The lowest ³P° level of Be²⁺, with all forces screened at κ = 0.4

Two electrons move in continuous space around a fixed nucleus of charge 4. In atomic units,
H = p₁²/2 + p₂²/2 − 4exp(−0.4r₁)/r₁ − 4exp(−0.4r₂)/r₂ + exp(−0.4r₁₂)/r₁₂.
The ³P° sector has L = 1, odd parity and antisymmetry in the positions of 1 and 2. Its continuum starts at E∞, the screened 1s energy of Be³⁺. Enclose its lowest level E₁, relative to the binding energy B₁ = E∞ − E₁, taking the bound on E₂ from a homotopy.

Bounds and the final range are rounded outwards (lower ends down, upper ends up), but Ritz values along the path to the nearest. Gaps, shortfalls and margins come from the printed numbers, unless stated otherwise.

The start. Dropping exp(−0.4r₁₂)/r₁₂ leaves H(0), two electrons in −4exp(−0.4r)/r. Counting nodes in interval arithmetic gives −6.51292849 ≤ E∞ ≤ −6.51292848. Every other orbital lies above −0.80, and twice that exceeds E∞, so below E∞ one electron stays in 1s. Screening raises a level by between 0 and 1.6:
orbital | Coulomb | screened ≥ | Coulomb + 1.6
2p | −2.00000 | −0.74456 | −0.40000
3p | −0.88889 | −0.02545 | 0.71111
There is no 4p level below −0.01.
Adding E∞, the lowest ³P° levels of H(0) are at least −7.2575 (1s2p), −6.5384 (1s3p) and −6.5230 (all the rest).

The homotopy. H(t) = H(0) + t exp(−0.4r₁₂)/r₁₂ increases with t, so a lower bound on a level holds for all later t. Each step picks a t at which level j is still under the known bound ρ on level j + 1, and bounds level j by Temple's inequality, Eⱼ ≥ ⟨H⟩ − σ²/(ρ − ⟨H⟩), for a function of 120 terms with variance σ². It starts from H(0)'s level 3, and rounds each bound down:
t | known | ⟨H(t)⟩ | σ² | new
0.21 | E₃ ≥ −6.523 | −6.52481 | 2.87e-6 | E₂ ≥ −6.5264
So the index falls from 3 to 2.

The lowest Ritz values along the path, in the homotopy's space of 120 terms, with – for those above E∞:
t | E₁ | E₂
0 | −7.2575 | −6.5384
0.25 | −7.1286 | −6.5227
0.5 | −7.0095 | –
0.75 | −6.9006 | –
1 | −6.8027 | –

Temple and Lehmann. Take the bound on E₂ as ρ = −6.5264. No level lies between E₁ and ρ, so (H − E₁)(H + 6.5264) ≥ 0. Any ψ with ⟨H⟩ < −6.5264 and variance σ² then gives E₁ ≥ ⟨H⟩ − σ²/(−6.5264 − ⟨H⟩). Temple's bound uses the lowest Rayleigh–Ritz function, and Lehmann's the function that maximizes the right-hand side, among
ψ = [w₂P(Ω) + w₁P(Ω − 2)] exp(−4r₁ − 2r₂) + w₂P(Ω − 2) exp(−6r₁ − 6r₂) − (1 ↔ 2),
where wⱼ = xⱼ + iyⱼ, and each P(n) is any polynomial of degree n in r₁, r₂, r₁₂ (absent for n < 0). The table gives the Ritz upper bound, that function's variance, the two lower bounds, and the gap from Lehmann to Ritz.
Ω | terms | Ritz | σ² | Temple | Lehmann | gap/B₁ | seconds
0 | 1 | −6.653 | 0.306 | −9.1 | −9.1 | 8.4 | 0.04
1 | 4 | −6.770 | 0.109 | −7.22 | −7.02 | 0.86 | 0.04
2 | 12 | −6.798 | 0.0305 | −6.92 | −6.816 | 0.062 | 0.2
3 | 28 | −6.8020 | 0.00805 | −6.832 | −6.8051 | 0.011 | 0.3
4 | 55 | −6.80259 | 0.00141 | −6.8077 | −6.80301 | 0.0014 | 0.5
5 | 96 | −6.802675 | 2.46e-4 | −6.80357 | −6.802738 | 2.2e-4 | 2
6 | 154 | −6.8026858 | 3.69e-5 | −6.80282 | −6.8026935 | 2.7e-5 | 4
At Ω = 2, by the unrounded values, Lehmann gives up about 0.0034 in ⟨H⟩ to cut σ² from 0.0305 to 0.00552. Interval arithmetic certifies −6.8026935 ≤ E₁ ≤ −6.8026858, and the upper bound gives the scale B₁ ≈ 0.2898.

A certificate of 8 terms:
ψ = (1 + 0.24r₂ + 0.18r₁₂ − 0.11r₁r₂ + 0.11r₁r₁₂ − 0.041r₁₂² + 0.13r₂³ + 0.05r₁²r₂) w₂ exp(−4r₁ − 2r₂) − (1 ↔ 2)
has ⟨H⟩ ≈ −6.8012 and σ² ≈ 0.00421. Subtracting 0.00421/0.2748 gives E₁ ≥ −6.817, which is 0.049 B₁ short of the upper bound. Refitting without each term in turn, with unrounded coefficients, multiplies the shortfall by 62, 4.5, 4.8, 1.8, 1.8, 2.3, 13, 1.5.

Uncertified moments of three trial functions for E₁, where a cusp is the mean logarithmic slope of ψ at contact:
function | Ritz, Ω = 2 | Lehmann, Ω = 2 | Ritz, Ω = 6
⟨r₁⟩ = ⟨r₂⟩ | 1.078 | 1.031 | 1.128
⟨r₁₂⟩ | 1.844 | 1.754 | 1.942
⟨1/r₁₂⟩ | 0.6698 | 0.6984 | 0.6516
cusp in r₁ (Kato's value: −4) | −4.002 | −3.999 | −4.000

What the starting level buys:
start at t = 0 | steps in t | E₂ ≥ | margin over E₁'s upper bound, in B₁
E₂ ≥ −6.5384 | none | −6.5384 | 0.91
E₃ ≥ −6.523 | 0.21 | −6.5264 | 0.95

What follows. One unit of energy is about 27.211 eV, and the approximate values come from the lower ends. The last 2 columns show how far each lower bound falls short of the best upper one, divided by that level's scale.
k | Bₖ | ≈ Bₖ in eV | H(0) | Lehmann
1 | 0.2897573 to 0.2897651 | 7.88 | 1.6 | 2.7e-5
Any second ³P° level is bound by at most 0.014.